A sum of squares for the Hubbard model on a graph of six sites and nine bonds

The operator cᵢσ removes an electron of spin σ, with nᵢσ = c†ᵢσcᵢσ and nᵢ = nᵢ↑ + nᵢ↓. Summing over both spins, over all sites and over the bonds 1–2, 2–3, 2–4, 2–5, 2–6, 3–4, 3–6, 4–5, 5–6, H = −Σ t(c†ᵢσcⱼσ + h.c.) + Σ U nᵢ↑nᵢ↓. There are N particles. Enclose the lowest eigenvalue E₀ for
  t = 3 on 3–4, 3–6, 4–5, 5–6 and 1 elsewhere; U = 2; N = 5

Bounds are rounded outwards (lower ones down, upper ones up). Percentages come from the rounded numbers as printed.

The aim is to write the energy as a constant plus squares A†A, whose means cannot be negative. H is unchanged by complex conjugation, ↑ ↔ ↓ and the site permutations (3 4 5 6) and (3 5). Average the ground state over the group that these generate, and write ≃ between operators that then have equal means. Then H ≃ −4c†₁↑c₂↑ − 16c†₂↑c₃↑ − 48c†₃↑c₄↑ + 2n₁↑n₁↓ + 2n₂↑n₂↓ + 8n₃↑n₃↓. Take
  A₁ = c₃↑ − c₄↑ + c₅↑ − c₆↑
    A₁†A₁ = n₃↑ + n₄↑ + n₅↑ + n₆↑ − (c†₃↑c₄↑ − c†₃↑c₅↑ + c†₃↑c₆↑ + c†₄↑c₅↑ − c†₄↑c₆↑ + c†₅↑c₆↑ + h.c.) ≃ 4n₃↑ − 8c†₃↑c₄↑ + 4c†₃↑c₅↑
  A₂ = 2c†₂↑ + 3c†₃↑ + 3c†₄↑ + 3c†₅↑ + 3c†₆↑
    A₂†A₂ = 40 − 4n₂↑ − 9n₃↑ − 9n₄↑ − 9n₅↑ − 9n₆↑ − (6c†₂↑c₃↑ + 6c†₂↑c₄↑ + 6c†₂↑c₅↑ + 6c†₂↑c₆↑ + 9c†₃↑c₄↑ + 9c†₃↑c₅↑ + 9c†₃↑c₆↑ + 9c†₄↑c₅↑ + 9c†₄↑c₆↑ + 9c†₅↑c₆↑ + h.c.) ≃ 40 − 4n₂↑ − 36n₃↑ − 48c†₂↑c₃↑ − 72c†₃↑c₄↑ − 36c†₃↑c₅↑
  A₃ = 2n₁↑ − 2n₂↑ − 2c†₁↑c₂↑ + 2c†₂↑c₁↑ + 2n₁↑n₁↓ − 3n₂↑n₂↓
    A₃†A₃ = 8n₁↑ + 8n₂↑ + 12n₁↑n₁↓ − 16n₁↑n₂↑ + 21n₂↑n₂↓ − 8n₁↑n₁↓n₂↑ − 12n₁↑n₂↑n₂↓ − 12n₁↑n₁↓n₂↑n₂↓ − (8c†₁↑c₂↑ + 4n₁↓c†₁↑c₂↑ + 6n₂↓c†₁↑c₂↑ + h.c.) ≃ 8n₁↑ + 8n₂↑ − 16c†₁↑c₂↑ + 12n₁↑n₁↓ − 16n₁↑n₂↑ + 21n₂↑n₂↓ − 8n₁↑c†₁↓c₂↓ − 12n₂↑c†₁↓c₂↓ − 8n₁↑n₁↓n₂↑ − 12n₁↑n₂↑n₂↓ − 12n₁↑n₁↓n₂↑n₂↓
  A₄ = c†₁↑c†₁↓ + c†₁↑c†₂↓ (a Q condition, as squares of pairs c†c† are called)
    A₄†A₄ = 2 − 2n₁↑ − n₁↓ − n₂↓ + n₁↑n₁↓ + n₁↑n₂↓ − (c†₁↓c₂↓ − n₁↑c†₁↓c₂↓ + h.c.) ≃ 2 − 3n₁↑ − n₂↑ − 2c†₁↑c₂↑ + n₁↑n₁↓ + n₁↑n₂↓ + 2n₁↑c†₁↓c₂↓
  A₅ = 3c†₂↑c₁↓ − 4c†₂↑c₂↓ (a G condition, as squares of one-body operators are called)
    A₅†A₅ = 9n₁↓ + 16n₂↓ − 9n₁↓n₂↑ − 16n₂↑n₂↓ − (12c†₁↓c₂↓ − 12n₂↑c†₁↓c₂↓ + h.c.) ≃ 9n₁↑ + 16n₂↑ − 24c†₁↑c₂↑ − 9n₁↑n₂↓ − 16n₂↑n₂↓ + 24n₂↑c†₁↓c₂↓
Let W = 54A₁†A₁ + 6A₂†A₂ + 2A₃†A₃ + 8A₄†A₄ + A₅†A₅, and compare it with the energy term by term:
operator | coefficient in W | in 18H
c†₁↑c₂↑ | 2·(−16) + 8·(−2) − 24 = −72 | −72
c†₂↑c₃↑ | 6·(−48) = −288 | −288
c†₃↑c₄↑ | 54·(−8) + 6·(−72) = −864 | −864
n₁↑n₁↓ | 2·12 + 8 = 32 | 36
n₂↑n₂↓ | 2·21 − 16 = 26 | 36
n₃↑n₃↓ | 0 | 144
n₃↑ | 54·4 + 6·(−36) = 0 | 0
c†₃↑c₅↑ | 54·4 + 6·(−36) = 0 | 0
n₂↑ | 6·(−4) + 2·8 + 8·(−1) + 16 = 0 | 0
n₁↑ | 2·8 + 8·(−3) + 9 = 1 | 0
n₁↑n₂↑ | 2·(−16) = −32 | 0
n₁↑n₂↑n₂↓ | 2·(−12) = −24 | 0
n₁↑n₁↓n₂↑ | 2·(−8) = −16 | 0
n₁↑c†₁↓c₂↓ | 2·(−8) + 8·2 = 0 | 0
n₂↑c†₁↓c₂↓ | 2·(−12) + 24 = 0 | 0
n₁↑n₁↓n₂↑n₂↓ | 2·(−12) = −24 | 0
n₁↑n₂↓ | 8 − 9 = −1 | 0
1 | 6·40 + 8·2 = 256 | 0
So 18H ≃ W − 256 − n₁↑ + 4n₁↑n₁↓ + 32n₁↑n₂↑ + n₁↑n₂↓ + 10n₂↑n₂↓ + 144n₃↑n₃↓ + 16n₁↑n₁↓n₂↑ + 24n₁↑n₂↑n₂↓ + 24n₁↑n₁↓n₂↑n₂↓. As ⟨W⟩ ≥ 0 and products of n's have means in [0, 1] and the other terms in [−½, ½], E₀ ≥ (−256 − 1)/18 = −257/18 ≥ −14.2778.

For an upper bound, take the product (unnormalized; a ket lists its sites' occupations 0, ↑, ↓ or 2, and its own creation operators stand in the order of those sites, ↑ before ↓):
  |↑⟩ on site 1
  2|200⟩ + 4|↑↓0⟩ + 4|↑0↓⟩ − 4|↓↑0⟩ − 4|↓0↑⟩ + 5|020⟩ + 6|0↑↓⟩ − 6|0↓↑⟩ + 5|002⟩ on sites 2, 3 and 4, with ⟨c†₂↑c₃↑⟩ = ⟨c†₂↓c₃↓⟩ = ⟨c†₂↑c₄↑⟩ = ⟨c†₂↓c₄↓⟩ = 26/95, ⟨c†₃↑c₄↑⟩ = ⟨c†₃↓c₄↓⟩ = 2/5, ⟨n₂↑n₂↓⟩ = 2/95, ⟨n₃↑n₃↓⟩ = ⟨n₄↑n₄↓⟩ = 5/38
  5|20⟩ + 6|↑↓⟩ − 6|↓↑⟩ + 5|02⟩ on sites 5 and 6, with ⟨c†₅↑c₆↑⟩ = ⟨c†₅↓c₆↓⟩ = 30/61, ⟨n₅↑n₅↓⟩ = ⟨n₆↑n₆↓⟩ = 25/122
The blocks are created one after another. Between two of them, hopping has mean 0, and densities are independent. This gives −8·(26/95) − 12·(2/5) − 12·(30/61) = −74704/5795 from the hopping and 2·(2/95) + 4·(5/38) + 4·(25/122) = 8044/5795 from the interaction. So ⟨H⟩ ≤ −11.5030.

Hence −14.2778 ≤ E₀ ≤ −11.5030, a gap of 22% of the energy that the trial state gains by hopping (12.891). Numerically (uncertified) E₀ ≈ −12.8370, so the lower bound has 52% of the slack.